A waveguide of width 3 with two bulges

x | 0 | 4 | 5 | 9 | 13 | 15 | 17 | 19 | 21 | 23
ceiling | 3 | 5 | 2 | 0 | −3 | −1 | −4 | −3 | −4 | −1
floor | 0 | 1 | −1 | −3 | −5 | −6 | −7 | −6 | −5 | −4

Two hard walls run straight between these heights, and level beyond them. Bound the eigenvalues λₙ of −∇² below the continuum.

Bounds are rounded outwards (lower ones down, upper ones up), and all levels with the potential V are rounded down. Gaps and percentages come from the printed numbers, and those over 300% keep two significant digits.

The continuum's edge is π²/9 = 1.096623. A cross-section of width w costs at least V = π²/w², so the lowest level of −f″ + Vf is a lower bound. Trial states f(x) times the local transverse ground state instead see W = V + (π²(a² + ab + b²)/3 + (a − b)²/4)/w², where a and b are the floor's and ceiling's slopes. So every level of −f″ + Wf is an upper bound (Born–Huang).

x | w | a, b | Ww²
0 to 4 | 3 to 4 | 1/4, 1/2 | 55π²/48 + 1/64 = 11.32
4 to 5 | 4 to 3 | −2, −3 | 22π²/3 + 1/4 = 72.63
5 to 9 | 3 | −1/2, −1/2 | 5π²/4 = 12.34
9 to 13 | 3 to 2 | −1/2, −3/4 | 67π²/48 + 1/64 = 13.79
13 to 15 | 2 to 5 | −1/2, 1 | 5π²/4 + 9/16 = 12.90
15 to 17 | 5 to 3 | −1/2, −3/2 | 25π²/12 + 1/4 = 20.81
17 to 19 | 3 | 1/2, 1/2 | 5π²/4 = 12.34
19 to 21 | 3 to 1 | 1/2, −1/2 | 13π²/12 + 1/4 = 10.94
21 to 23 | 1 to 3 | 1/2, 3/2 | 25π²/12 + 1/4 = 20.81

At the energy edge − κ², the solution that decays on the left starts with f′/f = κ. By Sturm, a level lies lower exactly if f has a node or ends with f′/f < −κ. In unit steps, integrate with each step's least V at κ = 0.6, and with its largest W at κ = 0. The integration carries unrounded values.

to x | w there | least V | f′/f | largest W | f′/f
1 | 13/4 | 0.934 | 0.503 | 1.258 | 0.153
2 | 7/2 | 0.806 | 0.382 | 1.072 | 0.112
3 | 15/4 | 0.702 | 0.250 | 0.924 | −0.064
4 | 4 | 0.617 | 0.100 | 0.805 | −0.416
5 | 3 | 0.617 | −0.023 | 8.070 | 2.604
6 | 3 | 1.097 | 0.306 | 1.371 | 0.842
7 | 3 | 1.097 | 0.493 | 1.371 | 0.617
8 | 3 | 1.097 | 0.566 | 1.371 | 0.555
9 | 3 | 1.097 | 0.589 | 1.371 | 0.534
10 | 11/4 | 1.097 | 0.597 | 1.824 | 0.784
11 | 5/2 | 1.305 | 0.716 | 2.207 | 1.017
12 | 9/4 | 1.579 | 0.882 | 2.724 | 1.254
13 | 2 | 1.950 | 1.075 | 3.448 | 1.519
14 | 7/2 | 0.806 | 0.557 | 3.225 | 1.462
15 | 5 | 0.395 | 0.104 | 1.053 | 0.571
16 | 4 | 0.395 | −0.253 | 1.301 | 0.497
17 | 3 | 0.617 | −0.513 | 2.312 | 1.014
18 | 3 | 1.097 | −0.352 | 1.371 | 0.656
19 | 3 | 1.097 | −0.043 | 1.371 | 0.566
20 | 2 | 1.097 | 0.290 | 2.736 | 1.206
21 | 1 | 2.467 | 1.200 | 10.942 | 3.132
22 | 2 | 2.467 | 1.307 | 20.812 | 4.4
23 | 3 | 1.097 | 0.751 | 5.203 | 2.053

The first ends above −0.6 with no node, so no level is below 0.7366. The second fails to show binding. These and finer steps give these levels, where with V only the first is a bound:

step | levels with V | with W
1 | 0.7491, 0.8480 | unbound
1/4 | 0.8521, 0.8937 | unbound
1/32 | 0.8896, 0.9089 | unbound

Cutting off a lead 1.5 widths down with a Robin wall of coefficient κ leaves a tail that costs at least its threshold minus κ². So λₙ is at least the smaller of that and the cut region's n-th level, which finite elements bound by Lehmann–Goerisch. The same functions, with tails that decay at the rate κ, give upper bounds. Binding is the edge minus the upper bound.

n | κ | lower | upper | binding/edge | gap/binding
1 | 0.03681 | 1.095260 | 1.095266 | 0.12% | 0.44%

Neumann cuts at x = 0 and 23 leave level 2 at or above 1.173, so exactly one level lies below the edge. Of the binding energy of λ₁, in steps of 1/32, V gives 15000%, and W gives nothing. The stepped V also has one spurious level.